Bottom of the lowest band, from local energies, in a hexagonal lattice with space group P3̄1c

A particle in the infinite continuum has H = −∇² + V, where

V = 2.5 C₁
C₁ = cos(3x − 2y + z) − cos(3x − y + z) − cos(2x − 3y − z) + cos(2x + y − z) + cos(x − 3y − z) − cos(x + 2y − z)

The coordinates are the phases bᵢ·r of the cell's reciprocal basis, so ∇² = ∂x² + ∂x∂y + ∂y² + 1.5∂z², with energies in units of ħ²b₁²/2m. Reciprocal vectors G = (h, j, l) have integer entries, and |G|² = h² + hj + j² + 1.5l². Bound the least energy E₀, which is measured from V's mean.

Bounds are rounded outwards (lower ones down, upper ones up). Percentages come from the printed numbers.

Term by term V ≥ −(2.5×6) = −15, and subdividing the cell proves V ≥ v = −13. To improve on E₀ ≥ −13, write H = (∇ + ∇S)†·(∇ + ∇S) + ε, with S real and periodic. Here ε = V + ∇²S − |∇S|² is the local energy of exp(−S). The first term is nonnegative and annihilates exp(−S), so min ε ≤ E₀ ≤ max ε (Barta).

Build S from C₁. Each symmetrized wave C below has −∇²C = tC, so its coefficient in ∇Cᵢ·∇Cⱼ is that in CᵢCⱼ times (tᵢ + tⱼ − t)/2.

wave | t | size at most
C₁ | 8.5 | 6
C₂ = cos x + cos y + cos(x − y) | 1 | 3
C₃ = cos(2x − y − 2z) + cos(x − 2y + 2z) + cos(x + y + 2z) | 9 | 3
C₄ = cos(3x − 2y − 2z) + cos(3x − y − 2z) + cos(2x − 3y + 2z) + cos(2x + y + 2z) + cos(x − 3y + 2z) + cos(x + 2y + 2z) | 13 | 6
C₅ = cos 4x + cos 4y + cos(4x − 4y) | 16 | 3
C₆ = cos(4x − 2y − 2z) + cos(2x − 4y + 2z) + cos(2x + 2y + 2z) | 18 | 3
C₇ = cos(5x − 4y) + cos(5x − y) + cos(4x − 5y) + cos(4x + y) + cos(x − 5y) + cos(x + 4y) | 21 | 6
C₈ = cos 5x + cos 5y + cos(5x − 5y) | 25 | 3
C₉ = cos(6x − 3y + 2z) + cos(3x − 6y − 2z) + cos(3x + 3y − 2z) | 33 | 3
C₁₀ = cos(6x − 4y + 2z) + cos(6x − 2y + 2z) + cos(4x − 6y − 2z) + cos(4x + 2y − 2z) + cos(2x − 6y − 2z) + cos(2x + 4y − 2z) | 34 | 6

C₁² = 3 − C₂ − C₃ + C₄ − C₅ − C₆ + C₇ − C₈ − C₉ + (1/2) C₁₀, so |∇C₁|² = 51/2 − 8 C₂ − 4 C₃ + 2 C₄ − (1/2) C₅ + (1/2) C₆ − 2 C₇ + 4 C₈ + 8 C₉ − (17/4) C₁₀

For S = s₁C₁, ε has mean −25.5 s₁², and its terms include C₁ times 2.5 − 8.5 s₁.

The coefficient 5/17 would make ∇²S cancel V. Tuned for a term-by-term estimate, S = 0.17 C₁ gives
ε = −0.73695 + 1.055 C₁ + 0.2312 C₂ + 0.1156 C₃ − 0.0578 C₄ + 0.01445 C₅ − 0.01445 C₆ + 0.0578 C₇ − 0.1156 C₈ − 0.2312 C₉ + 0.122825 C₁₀.
The waves add up to at most 9.929 in size, so E₀ ≥ −10.67.

Tuned for the true minimum, S = 0.2 C₁ gives
ε = −1.02 + 0.8 C₁ + 0.32 C₂ + 0.16 C₃ − 0.08 C₄ + 0.02 C₅ − 0.02 C₆ + 0.08 C₇ − 0.16 C₈ − 0.32 C₉ + 0.17 C₁₀.
Subdivision proves −4.99 ≤ ε ≤ 4.2 everywhere.

Since min ε is concave in S, it can be maximized numerically, and then proved by subdivision. The listed waves join S in order of their terms' sizes in the last ε above. The shortfall is measured from the upper end of −2.491 ≤ E₀ ≤ −2.490, which Ritz's method and a Schur complement give in 456 fully symmetric functions (the ground state is positive, so it has that symmetry).

waves in S | rounded coefficient of C₁ | E₀ ≥ | relative shortfall | time
C₁ | 0.20 | −4.99 | 100% | 84 ms
+ C₂, C₁₀ | 0.24 | −4.27 | 71% | 0.99 s
+ C₃, C₄, C₉ | 0.22 | −3.64 | 46% | 5.0 s
+ C₅, C₆, C₇, C₈ | 0.24 | −3.40 | 37% | 0.9 s

Second-order perturbation theory gives −2.5²×3/8.5 ≈ −2.206, which is provably too high, by about 11% of |E₀|.

Scale V by λ, and compare the first row's bound and relative shortfall with those of the Schur complement on the 11 functions of least t, which lowers λV among the rest to a floor proved afresh for each λ. Barta's bounds use the unrounded coefficients.

λ | E₀ at most | floor of λV | rounded coefficient in S | Barta | Schur
0.25 | −0.14041 | −3.25 | 0.070 | −0.459 (227%) | −0.14099 (0.41%)
1 | −2.490 | −13 | 0.20 | −4.99 (100%) | −5.84 (135%)
4 | −28.3 | −52 | 0.45 | −32.9 (16%) | −49.5 (75%)

Barta's bound is the higher only at λ = 1 and 4.